Delsarte–Yudin bounds for 256 particles on the sphere S⁸ with the long-range repulsion −r

N = 256 classical particles lie on the unit sphere in ℝ⁹, and r is the chord between two. The energy E sums −r over all 32640 pairs, and E₀ is its minimum.

Bounds are rounded outwards (lower ones down, upper ones up). Gaps come from the printed bounds, and shares of the gap are rounded so that they add up.

With t = x·y = 1 − r²/2, a pair has f(t) = −(2 − 2t)^(1/2). The zonal polynomials of S⁸ are P₁ = t, P₂ = (9t² − 1)/8, P₃ = (11t³ − 3t)/8, P₄ = (143t⁴ − 66t² + 3)/80, P₅ = (39t⁵ − 26t³ + 3t)/16, P₆ = (221t⁶ − 195t⁴ + 39t² − 1)/64, P₇ = (323t⁷ − 357t⁵ + 105t³ − 7t)/64, … By the addition theorem, each structure factor S_k = 1 + (1/128) Σ_pairs P_k(t) is a sum of squares. For h = Σ c_k P_k,
E = 32768 c₀ − 128 h(1) + Σ_pairs (f − h) + 128 Σ_(k≥1) c_k S_k,
so E₀ ≥ 32768 c₀ − 128 h(1) if h ≤ f and c₁, c₂, … ≥ 0.

Where should h touch f? The uniform moments are ⟨t^j⟩ = 0, 1/9, 0, 1/33, 0, 5/429, 0, … If S₁ to S_m vanished, a particle's 255 partners would have Σ t^j = 256⟨t^j⟩ − 1 = −1, 247/9, −1, 223/33, −1, 851/429, −1, … up to j = m. Rule m, the Gauss or Radau quadrature for these sums, puts w partners at each root t of a polynomial. As f's derivatives are nonnegative, its Hermite interpolant there is an h ≤ f. Each has c_k ≥ 0, and proves E₀ ≥ 128 Σ w f. The last column is the rule's own 1 + Σ w P_(m+1)(t), which no real configuration can make negative. All entries are calculated from the unrounded t and w.
m | polynomial | t (w) | f(t) | lower bound | S_(m+1)
1 | 255t + 1 | −0.004 (255) | −1.417 | −46251 | −31
2 | (t + 1)(1143t − 119) | −1 (24.95), 0.104 (230.05) | −2.000, −1.339 | −45804 | −33
3 | 1107t² + 36t − 119 | −0.345 (122.71), 0.312 (132.29) | −1.640, −1.173 | −45619.5 | −6.7
4 | (t + 1)(1309t² − 166t − 119) | −1 (4.24), −0.245 (145.93), 0.372 (104.83) | −2.000, −1.578, −1.121 | −45600.5 | −6.4
5 | 1111t³ + 198t² − 267t − 18 | −0.557 (41.42), −0.065 (142.87), 0.444 (70.71) | −1.765, −1.460, −1.054 | −45591.58 | −0.68
6 | (t + 1)(11869t³ + 1221t² − 2739t − 111) | −1 (0.49), −0.515 (49), −0.040 (138.56), 0.453 (66.94) | −2.000, −1.741, −1.442, −1.046 | −45591.12 | 1.5
At m = 7, 3289t⁴ + 8580t³ + 462t² − 1980t − 111 has a root outside (−1, 1). Rule 6 has S₈ = 3.5, S₉ = −0.32, S₁₀ = 0.27, S₁₁ = 0.92, S₁₂ = 1.9.

For an explicit h of degree 6, round the nodes to −1, −0.5, −0.5, −0.05, −0.05, 0.45, 0.45 (doubled where h is tangent). Calculated unrounded and shown to 6 decimals, f's divided differences are
order 0: −2, −1.732051, −1.732051, −1.449138, −1.449138, −1.048809, −1.048809
order 1: 0.535898, 0.57735, 0.628696, 0.690066, 0.800658, 0.953463
order 2: 0.082904, 0.114101, 0.136377, 0.221184, 0.30561
order 3: 0.032839, 0.049502, 0.089271, 0.168851
order 4: 0.017539, 0.041862, 0.083769
order 5: 0.016774, 0.044113
order 6: 0.018854
h = −2 + 0.535898(t + 1) + 0.082904(t + 1)(t + 0.5) + 0.032839(t + 1)(t + 0.5)² + 0.017539(t + 1)(t + 0.5)²(t + 0.05) + 0.016774(t + 1)(t + 0.5)²(t + 0.05)² + 0.018854(t + 1)(t + 0.5)²(t + 0.05)²(t − 0.45)
= −1.414215 + 0.707029t + 0.175941t² + 0.088t³ + 0.062334t⁴ + 0.047884t⁵ + 0.018854t⁶
= −1.392558 + 0.736052 P₁ + 0.185833 P₂ + 0.087217 P₃ + 0.044179 P₄ + 0.019645 P₅ + 0.00546 P₆.
Here f − h = (t + 1)(t + 0.5)²(t + 0.05)²(t − 0.45)² f⁽⁷⁾(ξ)/5040 ≥ 0, h(1) = −0.314172 and E₀ ≥ −45591.2.

Rule 6 violates S₉ ≥ 0. Linear programs go further, with h ≤ f proved in interval arithmetic.
degree | k > 6 held at S_k ≈ 0 | nearest shells t (w) with w ≥ 0.01, uncertified | lower bound | next S_k ≤ −0.002 (k ≤ 22) | seconds
9 | 9 | −0.509 (49.57), −0.038 (137.93), 0.453 (66.73) | −45591.11 | S₁₀ = −0.067 | 0.04
10 | 9, 10 | −0.506 (49.57), −0.037 (137.67), 0.453 (66.67) | −45591.10 | – | 0.04

The best of 33 numerical descents has, numerically, 256 inequivalent sites, with t from −0.857 to 0.616. Its verified energy gives −45591.10 ≤ E₀ ≤ −45589.98. Random positions average −45447.5, so the correlation energy (the amount that the upper bound saves) is 142.5. Relative to the correlation energy, the gap is 464% at degree 1, 150% at 2, 21% at 3, 7.4% at 4, 1.1% at 5, 0.80% at 6, 0.79% at 9 and 0.79% at 10.

Of the remaining gap of 1.12, Σ (f − h) supplies 47.7% (all shares are uncertified, and from unrounded values). Here the trial's pairs are assigned to the relaxed optimum's nearest shell in t:
r | partners, relaxed | partners, trial | share of gap
1.046 | 66.7 | 70.12 | 35.8%
1.440 | 138 | 133.56 | 10.3%
1.736 | 49.6 | 46.79 | 1.5%
1.920 | 0.81 | 4.53 | 0.1%
2.000 | 0.28 | 0 | 0%
The S_k supply 52.3%. Forbidding P_k at degree 10 adds the last column to the relative gap. A 0 means zero within the solvers' tolerance.
k | c_k | relaxed S_k | trial S_k | share of gap | loss
1 | 0.736 | 0 | 1.1×10⁻¹¹ | under 0.1% | 7300%
2 | 0.186 | 0 | 3.9×10⁻⁶ | under 0.1% | 396%
3 | 0.0870 | 0 | 0.00013 | 0.1% | 117%
4 | 0.0440 | 0 | 0.0019 | 1.0% | 17%
5 | 0.0192 | 0 | 0.028 | 6.1% | 5.3%
6 | 0.00525 | 0 | 0.56 | 34.1% | 0.23%
7 | 0 | 1.6 | 1.9 | 0% | 0
8 | 0 | 3.2 | 1.4 | 0% | 0
9 | 0.000781 | 0 | 0.78 | 7.0% | 0.012%
10 | 0.000419 | 0 | 0.82 | 4.0% | 0.0022%

No slack term can exceed the gap, so a ground state has S₁ ≤ 1.12/(128c₁) ≤ 0.012, or |Σx| ≤ 1.8.